Particular solutions in a convex heptagon

The vertices are A(0, 0), B(4, 0), C(8, 2), D(7, 4), E(3, 7), F(2, 7) and G(1, 5), anticlockwise. Enclose the lowest eigenvalues of the continuum −∇² with hard walls.

Bounds are rounded outwards (lower ones down, upper ones up), and the relative error ε is rounded up.

In polar coordinates about a corner, with θ = 0 on the next side and continuous across the polygon, write [ν] = J_ν(0.743r) sin νθ. If ν is a multiple of 180°/angle, this vanishes on both adjacent sides. The sum u of the terms below solves −∇²u = 0.743²u exactly, and is fitted to be small on the walls. Every fit starts from an accurate finite-element estimate of the level.

corner | angle | terms | r, θ at (3.5, 3) | value there
A | 78.69° | −0.15[2.287] | 4.610, 40.6° | −0.070
B | 153.43° | 1.01[1.173] + 0.35[2.346] | 3.041, 72.9° | 0.573
C | 90° | −1.09[2] | 4.610, 50.9° | −0.498
D | 153.43° | 1.35[1.173] + 2.04[2.346] | 3.640, 52.8° | 1.255
E | 143.13° | −0.97[1.258] − 0.17[2.515] | 4.031, 97.1° | −0.291
F | 116.57° | −0.94[1.544] | 4.272, 47.1° | −0.405
G | 164.74° | 1.04[1.093] − 0.32[2.185] | 3.202, 62.7° | 0.434

side | u at its midpoint, corner by corner | proved bound on its size along the side
AB | −0.046 − 0.286 + 0.301 + 0.128 − 0.077 = 0.020 | 0.022
BC | −0.017 − 0.075 + 0.176 + 0.230 − 0.297 = 0.017 | 0.022
CD | 0.0174 + 0.1613 + 0.0242 + 0.1298 − 0.3246 = 0.0081 | 0.0084
DE | 0.0011 + 0.0853 − 0.2396 − 0.3216 + 0.4698 = −0.0050 | 0.018
EF | 0.0004 − 0.330 + 0.091 + 0.114 + 0.148 ≈ 0.023 | 0.024
FG | −0.0047 − 0.2783 + 0.1620 + 0.4270 − 0.2987 = 0.0073 | 0.018
GA | 0.0686 + 0.1351 + 0.0458 − 0.1647 − 0.0743 = 0.0105 | 0.011

On the disc of radius 2.8 about (3.5, 3), the angular mean of u is 0.998 J₀(0.743r), whose square integrates to 0.998²π×2.8²(J₀² + J₁²), with J₀ = 0.178 and J₁ = 0.570 at the rim. So ‖u‖ ≥ 2.95. Then ε = (wall maximum)√area/‖u‖ ≤ 0.024√36.5/2.95 ≤ 0.050, and Moler–Payne puts a level between 0.743²/(1 ± ε), in [0.525, 0.582]. It is λ₁, since finite elements prove λ₂ ≥ 1.30. Longer sums, with the wavenumber refitted, give:

terms | relative error ε | lower | upper | time
16 | 0.035 | 0.535 | 0.575 | 0.2 s
24 | 0.0072 | 0.5517 | 0.5598 | 0.3 s
32 | 0.00011 | 0.55573 | 0.55586 | 0.4 s
40 | 2.0×10⁻⁵ | 0.555784 | 0.555807 | 0.5 s
48 | 2.3×10⁻⁶ | 0.5557945 | 0.5557971 | 0.5 s

With one corner left out and all 32 terms placed at the others, ε is 0.029 without B (ν = 1.173), 0.023 without D (ν = 1.173), 0.017 without G (ν = 1.093), 0.0080 without E (ν = 1.258), 0.0046 without F (ν = 1.544), 0.0015 without A (ν = 2.287) and 0.00041 without C (ν = 2).

Higher levels are enclosed in the same way, and numbered by finite-element bounds on their neighbours.

level | the one before ≤ | the next ≥ | ε, 48 terms | enclosure
2 | 0.556 | 1.35 | 1.1×10⁻⁵ | 1.320769 to 1.320799
3 | 1.33 | 2.33 | 1.3×10⁻⁵ | 1.371828 to 1.371865
4 | 1.38 | 2.45 | 6.0×10⁻⁵ | 2.37530 to 2.37559